A dilute two-dimensional Bose gas with four repulsive steps

Spinless bosons fill the plane, with ħ = mass = 1 and a pair potential v(r) that is 36 up to r = 0.3, 16 up to r = 0.8, 2.25 up to r = 0.9, 1 up to r = 1 and 0 beyond. We bound the ground-state energy per particle, e, in the thermodynamic limit, at the densities n = 0.00005, n = 0.000002, n = 10⁻²⁰ and n = 5×10⁻⁵⁵.

Bounds on e are rounded outwards (lower ones down, upper ones up), and the gaps between them come from the printed numbers. Each k² is rounded down.

Solve ∇²f = vf outwards, with I₀(κr) and K₀(κr), κ = √v: κ = 6 gives f′/f = 3.972 at r = 0.3, κ = 4 gives f′/f = 3.329 at r = 0.8, κ = 1.5 gives f′/f = 2.419 at r = 0.9 and κ = 1 gives f′/f = 1.850 at r = 1. Matching ln(r/a) gives the scattering length a = exp(−1/1.850) = 0.5824. Energies marked * are in units of the dilute limit, 2πn/|ln na²|.

Dyson's lemma. If −∇²f + vf = k²f has f > 0 and f′ ≥ 0 up to R, then integrating along rays in the other particles' Voronoi cells gives H ≥ k²X/2, where X counts the particles with a neighbour within R. The others form a packing, so their share is at most 2/(√3 nR²) (Thue), and e ≥ k²(1 − share)/2.

From above, take such an f with f′(b) just above 0, scaled to 1 from b on. Its product over pairs has e = (n/2)∫g(v − ½∇²ln f) (Jackson–Feenberg). The bracket is nonnegative, and as f ≤ 1 the pair distribution obeys g ≤ f²/(1 − h)², with h = n∫(1 − f²). So e ≤ e₂/(1 − h)², where e₂ = (n/2)∫(f′² + vf²).

Quantity | n = 0.00005 | n = 0.000002 | n = 10⁻²⁰ | n = 5×10⁻⁵⁵
na² | 0.0000170 | 6.78×10⁻⁷ | 3.39×10⁻²¹ | 1.70×10⁻⁵⁵
R | 220 | 1000 | 1.5×10¹⁰ | 2.1×10²⁷
k² | 0.00000792 | 2.97×10⁻⁷ | 3.82×10⁻²² | 7.23×10⁻⁵⁷
packed share | 0.47715 | 0.577 | 0.513 | 0.5237
e* ≥ | 0.0723 | 0.0709 | 0.0697 | 0.0691
b | 60 | 300 | 4×10⁹ | 6×10²⁶
h | 0.06357 | 0.0468 | 0.01122 | 0.00456
e₂* | 1.24257 | 1.1798 | 1.05174 | 1.0178
e* ≤ | 1.4171 | 1.2985 | 1.0758 | 1.0272

Cells (Lieb–Yngvason). In Neumann cells of side ℓ, keep a share η of the kinetic energy, with gap Δ = ηπ²/(2ℓ²), and turn the rest into UX, with U = (1 − η)k²/2. In the constant state |0⟩ of p particles, let q be the chance that a pair is within R, and q₀ ≤ 1 its value without walls. Then ⟨X⟩ ≥ x = p(q/q₀)(1 − (1 − q₀)^(p−1)), and counting pairs gives ⟨X²⟩/⟨X⟩ ≤ w = min(p, p(p − 1)q[2 + (p − 2)(4q₀ + (p − 3)q)]/x). Since X ≥ X|0⟩⟨0|X/⟨X⟩, the cell's energy Eₚ is at least the smaller root of E² − (Δ + Uw)E + ΔUx, and E₁ = 0. If Eₚ ≥ μp − c up to a p at which Eₚ ≥ μp, superadditivity extends that to all p, and e ≥ μ − c/(nℓ²). The tables show a few p, and their x, w and Eₚ* use unrounded inputs.

n = 0.00005: ℓ = 200, R = 64, k² = 0.000122 and η = 0.63 give Δ* = 2.72, U* = 0.789 and q = 0.2396. Take μ* = 0.2276.
p | 2 | 3 | 5
x | 0.4791 | 1.206 | 2.935
w | 2.000 | 3.000 | 5.000
Eₚ* | 0.2542 | 0.5733 | 1.140
Eₚ* − μ*p | −0.201 | −0.1095 | 0.002
The worst of all p ≤ 5 is p = 1, so e* ≥ 0.2276 − 0.2276/2, which certifies 0.113.

n = 0.000002: ℓ = 990, R = 320, k² = 0.00000349 and η = 0.59 give Δ* = 3.36, U* = 0.809 and q = 0.2436. Take μ* = 0.2634.
p | 2 | 3 | 5
x | 0.4873 | 1.222 | 2.956
w | 2.000 | 3.000 | 5.000
Eₚ* | 0.2819 | 0.6457 | 1.320
Eₚ* − μ*p | −0.2449 | −0.1445 | 0.003
The worst of all p ≤ 5 is p = 1, so e* ≥ 0.2634 − 0.2634/1.9602, which certifies 0.129.

n = 10⁻²⁰: ℓ = 1.5×10¹⁰, R = 4.9×10⁹, k² = 3.76×10⁻²¹ and η = 0.32 give Δ* = 5.26, U* = 0.959 and q = 0.2480. Take μ* = 0.3691.
p | 2 | 4 | 6
x | 0.4960 | 2.090 | 3.862
w | 2.000 | 4.000 | 6.000
Eₚ* | 0.3674 | 1.364 | 2.215
Eₚ* − μ*p | −0.3708 | −0.1124 | 0.0004
The worst of all p ≤ 6 is p = 2, so e* ≥ 0.3691 − 0.3708/2.25, which certifies 0.204.

n = 5×10⁻⁵⁵: ℓ = 2.3×10²⁷, R = 5.8×10²⁶, k² = 9.68×10⁻⁵⁶ and η = 0.31 give Δ* = 11.6, U* = 1.34 and q = 0.1590. Take μ* = 0.5500.
p | 2 | 6 | 9
x | 0.3181 | 3.209 | 5.960
w | 2.000 | 6.000 | 9.000
Eₚ* | 0.3552 | 2.999 | 4.955
Eₚ* − μ*p | −0.7448 | −0.301 | 0.005
The worst of all p ≤ 9 is p = 2, so e* ≥ 0.5500 − 0.7448/2.645, which certifies 0.268.

Result | n = 0.00005 | n = 0.000002 | n = 10⁻²⁰ | n = 5×10⁻⁵⁵
e* ≥, cells reoptimized for Temple's Ux(Δ − Uw)/(Δ − Ux) | 0.0830 | 0.0869 | 0.177 | 0.242
best gap/upper bound | 92% | 90% | 81% | 74%